Cutting planes from counting electrons and coupling spins: 7 electrons in 6 orbitals of the radical [CH]=BN

The radical CH₃BN (SMILES [CH]=BN). It lies in the yz plane. Bond lengths in Å: C–B 1.35; B–N 1.38. We keep 7 electrons in 6 localized ROHF/cc-pVDZ orbitals of the doublet, and freeze the other 14. Filled in the mean field: 1 = σ(C–B), 2 = πx(B–N), 3 = πy(C–B). Half filled: 4 = πx(C–B). Empty: 5 = πy*(C–B), 6 = σ*(C–B).

H = Σ h_pq E_pq + ½ Σ (pq|rs)(E_pq E_rs − δ_qr E_ps), where E_pq = a_p†a_q + b_p†b_q, and a and b annihilate up and down electrons. Our bounds are for this finite model, defined by these rounded integrals, with h_pq = h_qp, (pq|rs) = (qp|rs) = (rs|pq) and all others zero. All energies are in millihartree.
h11 = −3388, h22 = −2241, h33 = −2553, h44 = −2552, h55 = −2286, h66 = −2016, h16 = −149, h24 = −111, h35 = −75
(11|11) = 690, (11|22) = 258, (11|33) = 494, (11|44) = 501, (11|55) = 471, (11|66) = 637, (22|22) = 575, (22|33) = 236, (22|44) = 233, (22|55) = 295, (22|66) = 281, (33|33) = 443, (33|44) = 416, (33|55) = 422, (33|66) = 476, (44|44) = 480, (44|55) = 392, (44|66) = 482, (55|55) = 452, (55|66) = 482, (66|66) = 635
(12|12) = 4, (13|13) = 76, (14|14) = 75, (15|15) = 26, (16|16) = 120, (23|23) = 2, (24|24) = 20, (25|25) = 4, (26|26) = 3, (34|34) = 19, (35|35) = 110, (36|36) = 28, (45|45) = 10, (46|46) = 28, (56|56) = 41
(11|16) = 60, (11|24) = 46, (11|35) = 38, (22|16) = −31, (22|24) = −60, (22|35) = −58, (33|16) = 45, (33|24) = 31, (33|35) = 51, (44|16) = 73, (44|24) = 35, (44|35) = 72, (55|16) = 10, (55|24) = 23, (55|35) = 2, (66|16) = 53, (66|24) = 40, (66|35) = 28
(12|14) = 14, (12|26) = −2, (12|46) = −1, (13|15) = 5, (13|36) = 5, (13|56) = 50, (14|26) = −5, (14|46) = 17, (15|36) = 26, (15|56) = −2, (16|24) = 4, (16|35) = 86, (23|25) = −2, (23|34) = 3, (23|45) = −1, (24|35) = 8, (25|34) = −2, (25|45) = 2, (26|46) = 5, (34|45) = 8

How far can a lower bound on the energy E of the lowest doublet be raised by linear inequalities that can be derived by hand, with no new matrix conditions? The variational 2-RDM (two-electron reduced density matrix) lower bound, or bootstrap, is a semidefinite program. Its unknowns are the one- and two-body moments (expectation values), and it minimizes ⟨H⟩ under conditions that the true state meets. The moments that it finds, the minimizer, need not be those of any state. They can be taken real, and averaged over spin rotations and the changes of orbitals' signs that leave H unchanged. For an open shell, averaging over rotations makes the program smaller but the bound weaker. We start with the sum rules ⟨N⟩ = 7, ⟨E_pq N⟩ = 7⟨E_pq⟩ and ⟨S²⟩ = ¾, and with ⟨O†O⟩ ≥ 0 for every O that removes two electrons (the P condition), adds two (Q) or moves one (G). At each step we try several further conditions, and keep the cheapest that gains at least half as much as the best.

For orbital 1, say, n1 = E11, m1 = 2 − n1, q1 = n1 − 1, S1 is its spin, and z1, s1 and d1 project on zero, single and double occupation. A configuration lists the number of electrons in each orbital. The upper bound comes from a truncated configuration-interaction (CI) trial state, here CI with a fixed number of electrons in each group of orbitals (2 in {1,6}, 2 in {2}, 2 in {3,5}, 1 in {4}), at −11265.961. Its main configurations, with their weights rounded down, are 222100 97.1%, 220120 1.9%, 121111 0.49%, 221110 0.26%, 022102 0.16%, 122101 0.02%. We build several such states with the help of full CI, which is affordable here, and pick one with a small error. Full CI also guides the search, by showing how much is left to gain. Numbers are computed in floating point unless they are called proved. Proved bounds are rounded outwards. Unproved energies and gains can be off by 1 in their last digit, as we round them so that they add up. Working uses the printed numbers, an expectation value given without working uses the unrounded moments, and a 0 may be a small number rounded.

Step 1. P, Q and G give −11269.949, which leaves a gap of 3.988. We show a few of the moments, rounded, in units of 10⁻⁴. We mostly pick ones that differ a lot from the trial state's, or that a test below depends on.
moment | meaning | trial state | minimizer
d6 | σ*(C–B) doubly occupied | 17 | 30
q4 | excess electrons in πx(C–B) | 0 | 120
s4 | πx(C–B) singly occupied | 10000 | 9878
m1n6 | holes in σ(C–B) times electrons in σ*(C–B) | 122 | 161
S1·S3 | spin correlation of σ(C–B) and πy(C–B) | −24 | −52
S5·S6 | spin correlation of πy*(C–B) and σ*(C–B) | −24 | −42
E51E63 | electrons from σ(C–B) to πy*(C–B) and from πy(C–B) to σ*(C–B) | 27 | −108
Against the trial state, the minimizer changes the terms of H that move no electrons by +4.64. Among the others, it saves most on moving two electrons from σ(C–B) and πy(C–B) to πy*(C–B) and σ*(C–B) (−1.89), then an electron from πy(C–B) to πy*(C–B) (−1.38), then an electron from σ(C–B) to σ*(C–B) (−1.21).

To find the numbered tests, we scan thousands of simple inequalities at the minimizer, and pick a few that it breaks, favouring short ones with a large estimated gain. For contrast, we sometimes add one that it meets.

(1) W = 3 S5·S6 + 2 S1·S6 vanishes unless σ*(C–B) has an unpaired electron. If only orbital 5 has one too, W ≥ −9/4, and if only 1 has, W ≥ −3/2. If both have, W is 5/4 in the quartet and −5/4 ± ½√7 in the doublets. So, rounding down, W ≥ −(21/8) s6.
⟨(21/8) s6 + 3 S5·S6 + 2 S1·S6⟩ = (21/8)(42) + 3(−42) + 2(−22) ≈ −60, which is impossible. The trial state gives 17.1. Mixing in 60/77.1 ≈ 78% of the trial state would repair it, so alone it can close at most that much of the gap.

(2) An odd number of electrons in σ(C–B), πy(C–B) and σ*(C–B) leaves a net spin. With Y = m1 + m3 − n6 − 1 and T = S1 + S3 + S6, Y + 2Tz is odd, so its square is at least 1, and averaging over rotations gives 3Y² + 4T² ≥ 3.
⟨Y²⟩ = ⟨1 − m1 − m3 + 3 n6 + 2 z1 + 2 z3 + 2 d6 + 2 m1m3 − 2 m1n6 − 2 m3n6⟩ = 10000 − 104 − 630 + 3(102) + 2(28) + 2(244) + 2(30) + 2(86) − 2(161) − 2(86) = 9854
⟨T²⟩ = ⟨¾ s1 + ¾ s3 + ¾ s6 + 2 S1·S3 + 2 S1·S6 + 2 S3·S6⟩ = ¾(47) + ¾(142) + ¾(42) + 2(−52) + 2(−22) + 2(15) ≈ 55
⟨3Y² + 4T² − 3⟩ = 3(9854) + 4(55) − 30000 = −218, which is impossible. The trial state gives 24.5.

(3) The spin of πy(C–B) can couple to σ(C–B) only while that holds one electron, and S1·S3 is −¾ in a singlet and ¼ in a triplet. So S1·S3 ≥ −¾ s1.
⟨¾ s1 + S1·S3⟩ = ¾(47) + (−52) = −16.75, which is impossible. The trial state gives 15.9. So alone it can close at most 16.75/32.65 ≈ 51% of the gap.

A triangle inequality says that the probabilities of an occupation pattern on three spin orbitals and of its opposite have a nonnegative sum.
A condition's cost is its number of Lagrange multipliers: one for an equation or inequality, and r(r + 1)/2 for each spin block with r rows, which makes 2034 for P, Q and G. Its gain is the rise in the bound when we add it and solve again.
condition | cost | gain
(1) alone | 1 | 0.184
(2) alone | 1 | 0.195
(3) alone | 1 | 0.080
(2) for every choice of orbitals | 20 | 0.392
(3) for every choice of orbitals | 30 | 0.108
(1) for every choice of orbitals | 120 | 0.363
all triangle inequalities | 440 | 0.574
We keep (2) for every choice of orbitals, and the gap falls to 3.596.

Step 2.
moment | meaning | trial state | minimizer
d6 | σ*(C–B) doubly occupied | 17 | 28
s4 | πx(C–B) singly occupied | 10000 | 9903
m1m3 | holes in σ(C–B) times holes in πy(C–B) | 54 | 103
S1·S5 | spin correlation of σ(C–B) and πy*(C–B) | 12 | 26
E61E53 | electrons from σ(C–B) to σ*(C–B) and from πy(C–B) to πy*(C–B) | −1228 | −1319

(4) The spin of σ*(C–B) can't pair fully with σ(C–B), πx(B–N) and πy*(C–B) at once. They have spin j ≤ 3/2, and its product with a spin ½ is at least −(j + 1)/2. So S6·(S1 + S2 + S5) ≥ −(5/4) s6.
⟨(5/4) s6 + S1·S6 + S2·S6 + S5·S6⟩ = (5/4)(43) + (−25) + (−3) + (−41) = −15.25, which is impossible. The trial state gives 17.2. So alone it can close at most 15.25/32.45 ≈ 47% of the gap.

(5) The spin of πy*(C–B) can couple to σ(C–B) only while that holds one electron. So S1·S5 ≤ ¼ s1.
⟨¼ s1 − S1·S5⟩ = ¼(51) − 26 = −13.25, which is impossible. The trial state gives 0.9.

(6) An odd number of electrons in σ(C–B), πy(C–B) and σ*(C–B) leaves a net spin. With Y = m1 − m3 − n6 + 1 and T = S1 + S3 + S6, Y + 2Tz is odd, so 3Y² + 4T² ≥ 3.
⟨Y²⟩ = ⟨1 + 3 m1 − m3 − n6 + 2 z1 + 2 z3 + 2 d6 − 2 m1m3 − 2 m1n6 + 2 m3n6⟩ = 10000 + 3(108) − 582 − 100 + 2(28) + 2(239) + 2(28) − 2(103) − 2(155) + 2(75) = 9866
⟨T²⟩ = ⟨¾ s1 + ¾ s3 + ¾ s6 + 2 S1·S3 + 2 S1·S6 + 2 S3·S6⟩ = ¾(51) + ¾(104) + ¾(43) + 2(−45) + 2(−25) + 2(16) = 40.5
⟨3Y² + 4T² − 3⟩ = 3(9866) + 4(40.5) − 30000 = −240, which is impossible. The trial state gives 24.5.

condition | cost | gain
(4) alone | 1 | 0.067
(5) alone | 1 | 0.105
(6) alone | 1 | 0.106
(4), (5) and (6) | 3 | 0.172
(5) for every choice of orbitals | 30 | 0.156
(6) for every choice of orbitals | 60 | 0.136
(1) for every choice of orbitals | 120 | 0.258
all triangle inequalities | 440 | 0.182
We keep (4), (5) and (6), and the gap falls to 3.424.

Step 3. The unit is now 10⁻⁵.
moment | meaning | trial state | minimizer
s4 | πx(C–B) singly occupied | 100000 | 99471
z3 | πy(C–B) empty | 1936 | 2400
S3·S4 | spin correlation of πy(C–B) and πx(C–B) | 11 | 487
S3·S5 | spin correlation of πy(C–B) and πy*(C–B) | −269 | −144
E61E53 | electrons from σ(C–B) to σ*(C–B) and from πy(C–B) to πy*(C–B) | −12278 | −13138

(7) While πy(C–B) holds one electron, the other orbitals have spin 0 or 1, to make ½ in all. Then S3·S = ½(S² + S3² − (S − S3)²) is ¾ or −¼. So S3·S ≤ ¾ s3.
⟨S3·S⟩ = ⟨¾ s3 + S1·S3 + S2·S3 + S3·S4 + S3·S5 + S3·S6⟩ = ¾(510) + (−325) + (−24) + 487 + (−144) + 137 = 513.5
⟨¾ s3 − S3·S⟩ = ¾(510) − 513.5 = −131, which is impossible. The trial state gives 373. So alone it can close at most 131/504 ≈ 26% of the gap.

(8) Let T = S1 + S3, the spin of σ(C–B) and πy(C–B), and R = S − T. They must couple to spin ½, so T·S = ½(S² + T² − R²) is 0 if T² = 0, and otherwise has these ranges: T² = ¾, −¼ to ¾; T² = 2, −½ to 1. So T² − T·S ≥ 0.
⟨T·R⟩ = ⟨S1·S2 + S1·S4 + S1·S5 + S1·S6 + S2·S3 + S3·S4 + S3·S5 + S3·S6⟩ = 1 + 43 + 136 + (−247) + (−24) + 487 + (−144) + 137 = 389
With T·S = T² + T·R, ⟨T² − T·S⟩ = ⟨−T·R⟩ = −389, which is impossible. The trial state gives 275. So alone it can close at most 389/664 ≈ 59% of the gap.

(9) W = S1·S3 − 3 S3·S4 vanishes unless πy(C–B) has an unpaired electron. If only orbital 1 has one too, W ≥ −¾, and if only 4 has, W ≥ −¾. If both have, W is −½ in the quartet and ½ ± ½√13 in the doublets. So, rounding down, W ≥ −(11/8) s3.
⟨(11/8) s3 + S1·S3 − 3 S3·S4⟩ = (11/8)(510) + (−325) − 3(487) ≈ −1085, which is impossible. The trial state gives 775. So alone it can close at most 1085/1860 ≈ 58% of the gap.

condition | cost | gain
(7) alone | 1 | 0.006
(8) alone | 1 | 0.042
(9) alone | 1 | 0.033
(7) for every choice of orbitals | 6 | 0.055
(8) for every choice of orbitals | 15 | 0.062
(9) for every choice of orbitals | 120 | 0.064
(1) for every choice of orbitals | 120 | 0.095
all triangle inequalities | 440 | 0.059
We keep (7) for every choice of orbitals, and the gap falls to 3.369.

Step 4. The unit is now 10⁻⁴.
moment | meaning | trial state | minimizer
d6 | σ*(C–B) doubly occupied | 17 | 25
m1n6 | holes in σ(C–B) times electrons in σ*(C–B) | 122 | 152
m3n5 | holes in πy(C–B) times electrons in πy*(C–B) | 851 | 956
S3·S4 | spin correlation of πy(C–B) and πx(C–B) | 1 | 32
E53 | an electron from πy(C–B) to πy*(C–B) | −327 | −347
Against the trial state, the minimizer changes the terms of H that move no electrons by +3.91. Among the others, it saves most on moving an electron from πy(C–B) to πy*(C–B) (−1.46), then two electrons from σ(C–B) and πy(C–B) to πy*(C–B) and σ*(C–B) (−1.33), then a pair from σ(C–B) to πy*(C–B) (−0.96).

(10) An odd number of electrons in σ(C–B), πy*(C–B) and σ*(C–B) leaves a net spin. With Y = m1 + n5 − n6 − 1 and T = S1 + S5 + S6, Y + 2Tz is odd, so 3Y² + 4T² ≥ 3.
⟨Y²⟩ = ⟨1 − m1 − n5 + 3 n6 + 2 z1 + 2 d5 + 2 d6 + 2 m1n5 − 2 m1n6 − 2 n5n6⟩ = 10000 − 110 − 507 + 3(100) + 2(28) + 2(207) + 2(25) + 2(81) − 2(152) − 2(79) = 9903
⟨T²⟩ = ⟨¾ s1 + ¾ s5 + ¾ s6 + 2 S1·S5 + 2 S1·S6 + 2 S5·S6⟩ = ¾(55) + ¾(94) + ¾(51) + 2(14) + 2(−26) + 2(−37) = 52
⟨3Y² + 4T² − 3⟩ = 3(9903) + 4(52) − 30000 = −83, which is impossible. The trial state gives 24.4. So alone it can close at most 83/107.4 ≈ 77% of the gap.

(11) X = m2 + m3 − n5, or 4 less the electrons in πx(B–N), πy(C–B) and πy*(C–B), takes integer values, so X² ≥ X.
⟨X⟩ = ⟨m2 + m3 − n5⟩ = 8 + 525 − 507 = 26
⟨X²⟩ = ⟨m2 + m3 + n5 + 2 z2 + 2 z3 + 2 d5 + 2 m2m3 − 2 m2n5 − 2 m3n5⟩ = 8 + 525 + 507 + 2(1) + 2(238) + 2(207) + 2(8) − 2(11) − 2(956) = 14
⟨½X(X − 1)⟩ = ½(14) − ½(26) = −6, which is impossible. The trial state gives 0.

(12) W = 3 S1·S6 + 2 S5·S6 vanishes unless σ*(C–B) has an unpaired electron. If only orbital 1 has one too, W ≥ −9/4, and if only 5 has, W ≥ −3/2. If both have, W is 5/4 in the quartet and −5/4 ± ½√7 in the doublets. So, rounding down, W ≥ −(21/8) s6.
⟨(21/8) s6 + 3 S1·S6 + 2 S5·S6⟩ = (21/8)(51) + 3(−26) + 2(−37) ≈ −18.1, which is impossible. The trial state gives 15.8. So alone it can close at most 18.1/33.9 ≈ 53% of the gap.

(13) Let T = S1 + S2 + S3, the spin of σ(C–B), πx(B–N) and πy(C–B), and X = s1 − s2 − s3. If just 1 is singly occupied, X = 1 and a spin is left over, so T² ≥ ¾. Otherwise X ≤ 0. So T² ≥ ¾X.
⟨T² − ¾X⟩ = ⟨(3/2) s2 + (3/2) s3 + 2 S1·S2 + 2 S1·S3 + 2 S2·S3⟩ = (3/2)(7) + (3/2)(50) + 2(0) + 2(−32) + 2(−2) = 17.5, so it holds. The trial state gives 66.

condition | cost | gain
(10) alone | 1 | 0.047
(11) alone | 1 | 0.018
(12) alone | 1 | 0.041
(10), (11) and (12) | 3 | 0.077
(11) for every choice of orbitals | 20 | 0.033
(10) for every choice of orbitals | 60 | 0.047
(13) for every choice of orbitals | 60 | 0.000
(12) for every choice of orbitals | 120 | 0.079
(1) for every choice of orbitals | 120 | 0.079
(9) for every choice of orbitals | 120 | 0.045
all triangle inequalities | 440 | 0.061
We keep (10) alone, and the gap falls to 3.322.

In one more step we solve with 9 conditions, but the one that we would keep narrows the gap by under 1%. We stop without it.

Erdahl's T1 condition is ⟨O†O + OO†⟩ ≥ 0 for any sum O of products of three annihilators. The three-body terms cancel. T2 is like T1, but for products of a creator followed by two annihilators. T2′ extends T2 by letting each of its two squares add its own single annihilators, on any of the same orbitals, to O.
These four additions cost 30, and close 17% of the gap. Leaving out each addition in turn would lose 0.401, 0.243, 0.056 and 0.047. For comparison, P, Q and G would leave 1.400 with all of T1 at a cost of 2695, or 0.898 with all of T2′ at a cost of 30201. On top of all of T2′, our inequalities would add next to nothing.

For the member of the multiplet with Sz = S, which S₊ annihilates, instead of the average over rotations, P, Q and G alone would cost 5772 and leave an energy gap of 1.809.

For the conditions that we kept, the Lagrange multipliers write H as a constant plus terms with nonnegative expectation values (a sum-of-squares certificate, too long to print). Rounding them and the trial state, checking in exact arithmetic and rounding the result outwards proves −11269.283 ≤ E ≤ −11265.960.
Evaluating the certificate in the trial state shows where the remaining gap is, rounded so as to add up: 0.847 in P, 0.658 in Q, 1.495 in G, 0.083 in (2) for every choice of orbitals, 0.092 in (4), (5) and (6), 0.128 in (7) for every choice of orbitals and 0.019 in (10). Full CI gives −11266.783, so 0.822 of the gap is the trial state's own error.